Proving the ground-state spin of an octahedral d⁷ complex as the hopping varies

The cluster has seven orbitals and 11 electrons, with model parameters in eV:
- ion A: orbitals xz, yz, xy, z² and x²−y² at ε = −17.6, with z² and x²−y² raised by 1.5; U = 4, J = 0.6
- ligand L: orbitals z² and x²−y² at ε = 0; no interaction
Each atom has Σ εᵢnᵢ + U Σ nᵢ↑nᵢ↓, plus Kanamori's (U − 5J/2)nᵢnⱼ − 2J Sᵢ·Sⱼ + J(c†ᵢ↑c†ᵢ↓cⱼ↓cⱼ↑ + h.c.) for each pair of its orbitals. The hopping −t Σσ (c†ᵢσ cⱼσ + h.c.) has t = 2.04 for A(z²)–L(z²) and A(x²−y²)–L(x²−y²). Ligand orbitals are named after the d orbitals whose symmetry they share.

Let H(λ) be this Hamiltonian with every hopping multiplied by λ. E(S) is the finite model's lowest energy with 11 electrons and total spin S. Which spin is lowest at each point of 0.2 ≤ λ ≤ 0.8?

Lower bounds are rounded down, intervals where the spin is proved are rounded inwards, and those that contain a crossing outwards. Percentages come from the printed intervals.

Values on a grid prove nothing in between, but each E is a minimum of functions linear in λ, and so is concave. It therefore lies above the chord through any two lower bounds, between their points, and below the straight line ⟨H(λ)⟩ of any one trial state, whose slope is that state's hopping energy per unit λ. The lower bounds below come from verified Cholesky factorizations (the numbers of multiplets are 112 for S = 1/2 and 35 for S = 3/2; 0.05 s in all), and the lines from the lowest state at each point, rounded upwards.

λ | E(1/2) ≥ | line above E(1/2) | E(3/2) ≥ | line above E(3/2)
0.2 | −65.1857 | −64.7376 − 2.2396λ | −65.6936 | −65.5094 − 0.9208λ
0.5 | −66.1243 | −64.2348 − 3.7787λ | −66.1434 | −65.1413 − 2.0039λ
0.51 | −66.1622 | −64.2187 − 3.8105λ | −66.1636 | −65.1269 − 2.0324λ
0.8 | −67.3760 | −63.7796 − 4.4953λ | −66.8548 | −64.7091 − 2.682λ

The lines above E(3/2) from λ = 0.2 and 0.5 meet at λ ≈ 0.33986, at a height of −65.8223. The rival chord, under E(1/2), is at −65.6233 there and clears both ends too, so S = 3/2 on that whole interval. The points were chosen one at a time, each near the middle of a long stretch that was still open. Using every interval's chords and the lines from its two ends, they decide this much:

point added | proved | share of the range left open
0.2 and 0.8 | S = 3/2 on (0.2, 0.386); S = 1/2 on (0.597, 0.8) | 35%
0.5 | S = 3/2 on (0.2, 0.5087); S = 1/2 on (0.5137, 0.8) | 0.83%
0.51 | S = 3/2 on (0.2, 0.5105); S = 1/2 on (0.5111, 0.8) | 0.10%

The quartet and the doublet cross somewhere in 0.5105 ≤ λ ≤ 0.5111. At λ = 0.51 their lines' slopes are −2.0324 and −3.8105, so raising λ favours the doublet.